Temple's bound for LiH₆⁸⁺ as a capped trigonal prism

Nuclei 1–3 (charge 1) are at height z = 0.6, 0.72 from the z axis, at azimuths 0°, 120° and 240°; nuclei 4–6 (charge 1) are at height z = −0.6, 0.72 from the z axis, at azimuths 0°, 120° and 240°; nucleus 7 (charge 3) is at (0,0,2.04). They are held fixed. An electron in ℝ³, at distances r₁, …, r₇ from them, has H = −½Δ − 1/r₁ − … − 1/r₆ − 3/r₇ in atomic units. We enclose its ground energy E from a trial function's mean ⟨H⟩ and variance σ².

Bounds are rounded outwards (lower ones down, upper ones up), and gaps come from the printed numbers. Each basis's ⟨H⟩ and Eckart's numerator are rounded up, and ρ and Eckart's denominator down.

The point group C₃v makes the sites within {1–3} and {4–6} equivalent. The distances, which the sums use unrounded, are
site | to 1 | to 2 | to 3 | to 4 | to 5 | to 6 | to 7 | others' charge/distance, summed | ⟨H⟩ in its 1s orbital
1 | 0 | 1.25 | 1.25 | 1.2 | 1.73 | 1.73 | 1.61 | 5.46 | −5.20
4 | 1.2 | 1.73 | 1.73 | 0 | 1.25 | 1.25 | 2.74 | 4.69 | −4.61
7 | 1.61 | 1.61 | 1.61 | 2.74 | 2.74 | 2.74 | 0 | 2.96 | −7.46

The ground state has no node, so the group leaves it unchanged, and all trial functions below are invariant too. If ρ is at most the next level of that symmetry, then ⟨(H−E)(H−ρ)⟩ ≥ 0, so E ≥ ⟨H⟩ − σ²/(ρ − ⟨H⟩) once ⟨H⟩ < ρ. Birman–Schwinger with N Sturmian shells on each of the 7 sites and a bounded tail certifies these floors under the first three such levels:
N | lowest | second | third | time
2 | −12.6 | −7.52 | −6.97 | 20 ms
4 | −8.99 | −6.34 | −5.14 | 10 ms
6 | −8.06 | −6.25 | −4.89 | 30 ms
8 | −7.78 | −6.22 | −4.84 | 80 ms
12 | −7.63 | −6.20 | −4.81 | 1.1 s
14 | −7.597 | −6.191 | −4.800 | 2.2 s
So take ρ = −6.2.

As a first trial function u, add up
2e^(−0.8r₇²) + 10e^(−4r₇²) + 8e^(−25r₇²).
With T = −½Δ and V = T − H, normalized u has ⟨T⟩ = 4.67, ⟨V⟩ = 12.07, ‖Tu‖² = 77.6, 2⟨Tu,Vu⟩ = 222.4 and ⟨V²⟩ = 220.3. So ⟨H⟩ is in [−7.41, −7.40] and σ² = ‖Hu‖² − ⟨H⟩² ≈ 77.6 − 222.4 + 220.3 − 54.8, from unrounded integrals, is at most 20.8, which gives E ≥ −7.41 − 20.8/1.2 ≥ −24.8.

Now give each site Gaussians with exponents 0.2×2.5ʲ, j = 0–31 for s, 1–10 for p, 1–6 for d and 2–4 for f, and keep their combinations of that symmetry; the interval integrals take 9.2 s. Temple uses the Ritz vector, and Lehmann's bound is Temple's maximized over the basis, which grows in j or in angular momentum, whichever gives the smaller σ². The split is the percentage of σ² within 0.04 of a site, from 0.04 to 0.4, and beyond 0.4 (uncertified).
basis | size | ⟨H⟩ | σ² ≤ | split | Temple | Lehmann | its gap/(−E)
s, j≤3 | 12 | −7.094 | 18.1 | 37/53/10 | −27.35 | −17.27 | 135%
s, j≤6 | 21 | −7.489 | 14.6 | 85/13/2 | −18.82 | −12.81 | 71%
s, j≤10 | 33 | −7.502 | 3.13 | 91/2/7 | −9.91 | −9.36 | 25%
s, j≤15 | 48 | −7.502 | 0.564 | 56/8/36 | −7.94 | −7.90 | 5.3%
s, j≤20 | 63 | −7.502 | 0.294 | 15/16/69 | −7.73 | −7.68 | 2.4%
sp, j≤20 | 113 | −7.5428 | 0.0480 | 63/4/33 | −7.579 | −7.577 | 0.45%
sp, j≤25 | 128 | −7.5428 | 0.0211 | 17/8/75 | −7.559 | −7.557 | 0.19%
spd, j≤25 | 170 | −7.54428 | 0.00479 | 64/7/29 | −7.5479 | −7.5475 | 0.043%
spd, j≤31 | 188 | −7.54428 | 0.00199 | 13/16/71 | −7.5458 | −7.5454 | 0.015%
spdf, j≤31 | 218 | −7.544348 | 0.000430 | 47/11/42 | −7.54467 | −7.54465 | 0.0040%
In the last row Temple's bound is 0.000430/1.34 ≈ 0.00032 under ⟨H⟩, and beats the Sturmian floor −7.597.

Raising the top exponent from 1907 to 186265 divides σ² by 5.5 and lifts Temple's bound by 2.0, while the unrounded ⟨H⟩ moves by 6×10⁻⁵. A missing cusp costs variance in proportion to (charge × ψ)² at the site. The best ψ has |ψ| = 0.13 at {1–3}, |ψ| = 0.020 at {4–6} and |ψ| = 2.8 at {7}, which, counting every site, predicts shares of <1%, <1% and 100%; within 0.04 of the sites, the row s, j≤10 has <1%, <1% and 100%. In the row s, j≤6, Lehmann's vector cuts Temple's error, measured from −7.544348, 2.1-fold although only 41% of it is the wanted state; 56% is the last row's second Ritz state, at −6.18.

Leaving out some of the 218 functions moves the two unrounded bounds as follows:
left out | ⟨H⟩ rises by | Lehmann falls by
j>10 | 5.6×10⁻⁵ | 0.46
exponents up to 0.5 | 0.00082 | 0.0040
p | 0.0032 | 0.031
d | 0.00094 | 0.0066
f | 5.9×10⁻⁵ | 0.00071
those on {1–3} | 0.0026 | 0.0023
those on {4–6} | 5.5×10⁻⁵ | 0.00012
those on {7} | 0.89 | 0.49

With ρ = −7.52 from N = 2, Temple's last gap would be 0.018 in place of 0.00032. Lehmann's method with two levels under ρ = −4.8 gives E ≥ −7.54450. Its floor for the second level of this symmetry, with the second Ritz value, puts that level in [−6.18284, −6.18272], which is [1.36150, 1.36178] above E. By Eckart's inequality, at most (⟨H⟩ − E)/(ρ − E) ≤ 0.00016/1.34 ≤ 0.00012 of the last Ritz vector's squared norm lies outside the true state. Altogether −7.5445 ≤ E ≤ −7.544348.